Enclosing the natural occupation numbers of 1,8-naphthalimide

1,8-Naphthalimide, C₁₂H₇NO₂, has the SMILES O=C1NC(=O)c2cccc3cccc1c23, whose order numbers its heavy atoms. It is held planar, with these (y, z) in Å and their images under y → −y: O1 (2.27, −2.84), C2 (1.26, −2.16), N3 (0, −2.77), C6 (−1.24, −0.68), C7 (−2.43, 0.02), C8 (−2.44, 1.43), C9 (−1.25, 2.13), C10 (0, 1.45), C15 (0, 0.02). Hydrogens lie on the outer bisectors, with N–H = 1.01 Å and C–H = 1.09 Å. Ĥ is the Coulomb Hamiltonian of 6 of its 16 valence π electrons (96 electrons in all are frozen) in 10 orbitals: π₆² π₇² π₈² of Hartree–Fock (RHF) in 6-31G, and the 7 virtual π combinations closest to the STO-3G space. Its rounded integrals define a finite-basis problem, not the continuum one. Energies are in mEh, with totals counted from E(RHF) = −662.473 Eh. The Fock levels are π₆ −415 (16% each on O1 and O5), π₇ −350 (21% on C10), π₈ −322 (18% each on C14 and C6), π₉ 88 (14% each on C11 and C9), π₁₀ 179 (31% on C15), π₁₁ 193 (12% each on C13 and C7), π₁₂ 233 (20% each on C2 and C4), π₁₃ 337 (16% each on C2 and C4), π₁₄ 359 (17% each on C13 and C7) and π₁₅ 489 (18% on C15). Percentages are uncertified weights of orbitals on atoms and, below, of vectors in excitations i → a of the RHF determinant (only the largest are listed).

ψ is the lowest of 2510 ¹A₁ states (in C₂v), and n₁ ≥ … ≥ n₁₀ are the eigenvalues of its spin-summed one-electron density matrix. Given sharp floors L under its energy and β under the next level, bound them from the energies E and occupations of trial states φ: the normalized Møller–Plesset wavefunctions through a given order. Bounds are rounded outwards. Widths are taken from the printed bounds; other table entries, intermediate steps and diagnostics use unrounded values.

As an exception, sums of occupations come from their rounded bounds. The margin (±) from Weyl's inequality is rounded up.

The second ¹A₁ level (87% π₈ → π₉), rounded down, is β = 217. A verified Cholesky factorization of Ĥ − β plus a rank-one term proves that only ψ lies below it (this step needs the whole matrix, and is not timed below). A converged Temple bound gives L ≈ −43.357. By Eckart, the angle between φ and ψ has sin²θ ≤ (E − L)/(β − L). Half of any orbital's occupation is a probability, sin²α, and no measurement separates two states by more than their angle, so α moves by at most θ. By min–max this holds for each n_k.

Order 2 lies 0.89721 above L, so θ ≤ arcsin √(0.89721/260.357) ≈ 0.05874. Its n₄ = 0.0322 has α = 0.1273, so ψ's lies between 2 sin²(0.1273 − θ) and 2 sin²(0.1273 + θ), in [0.009, 0.069]. Its n₃ = 1.9633 has α = 1.4349, so ψ's lies between 2 sin²(1.4349 − θ) and 2 sin²(1.4349 + θ), in [1.925, 1.989]. Weyl's inequality with the trace distance gives only n₄ = 0.0322 ± 0.118, which does not even prove it positive. The last column divides by the uncertified true n₄ = 0.0438.
φ | dimension | ms to find φ | E − L | θ ≤ | true θ (uncertified) | n₃ of φ | of ψ | n₄ of φ | of ψ | width/n₄
RHF | 1 | <0.1 | 43.4 | 0.421 | 0.24 | 2 | [1.666, 2] | 0 | [0, 0.334] | 7.6
order 1 | 133 | 6 | 4.74 | 0.136 | 0.088 | 1.9759 | [1.882, 2] | 0.0202 | [0, 0.110] | 2.5
order 2 | 1518 | 10 | 0.897 | 0.0588 | 0.041 | 1.9633 | [1.925, 1.989] | 0.0322 | [0.009, 0.069] | 1.4
order 3 | 2510 | 14 | 0.197 | 0.0275 | 0.019 | 1.9573 | [1.939, 1.972] | 0.0382 | [0.024, 0.055] | 0.71
order 4 | 2510 | 18 | 0.0450 | 0.0132 | 0.0094 | 1.9544 | [1.946, 1.962] | 0.0411 | [0.033, 0.049] | 0.37
order 6 | 2510 | 25 | 0.00244 | 0.00307 | 0.0022 | 1.9524 | [1.9505, 1.9543] | 0.0432 | [0.0414, 0.0451] | 0.084
order 8 | 2510 | 30 | 0.000136 | 0.000722 | 0.00051 | 1.9519 | [1.95150, 1.95239] | 0.0437 | [0.04328, 0.04413] | 0.019

With order 8's θ ≤ 0.000722:
occupation | φ's natural orbital | in φ | α | in ψ
n₁ | 100% π₆ | 1.97766 | 1.46491 | [1.97735, 1.97797]
n₂ | 100% π₇ | 1.95869 | 1.42658 | [1.95828, 1.95911]
n₃ | 100% π₈ | 1.95194 | 1.41516 | [1.95150, 1.95239]
n₄ | 88% π₉ | 0.04370 | 0.14837 | [0.04328, 0.04413]
n₅ | 95% π₁₀ | 0.03391 | 0.13057 | [0.03353, 0.03428]
n₆ | 76% π₁₁ | 0.02052 | 0.10147 | [0.02023, 0.02082]
n₇ | 71% π₁₄ | 0.00586 | 0.05417 | [0.00570, 0.00603]
n₈ | 61% π₁₂ | 0.00334 | 0.04090 | [0.00322, 0.00347]
n₉ | 58% π₁₃ | 0.00268 | 0.03660 | [0.00257, 0.00279]
n₁₀ | 70% π₁₅ | 0.00169 | 0.02907 | [0.00160, 0.00178]

The weak occupations, from n₄ on, add up to [0.1101, 0.1133], while 6 less the others gives [0.1105, 0.1129]. Between 0.02 and 1.98, a common rule for choosing active orbitals, lie n₁ to n₆, and provably no others. Lowering L by 0.1 would widen n₄ to [0.032, 0.056], by 1 to [0.014, 0.088] and by 10 to [0, 0.225].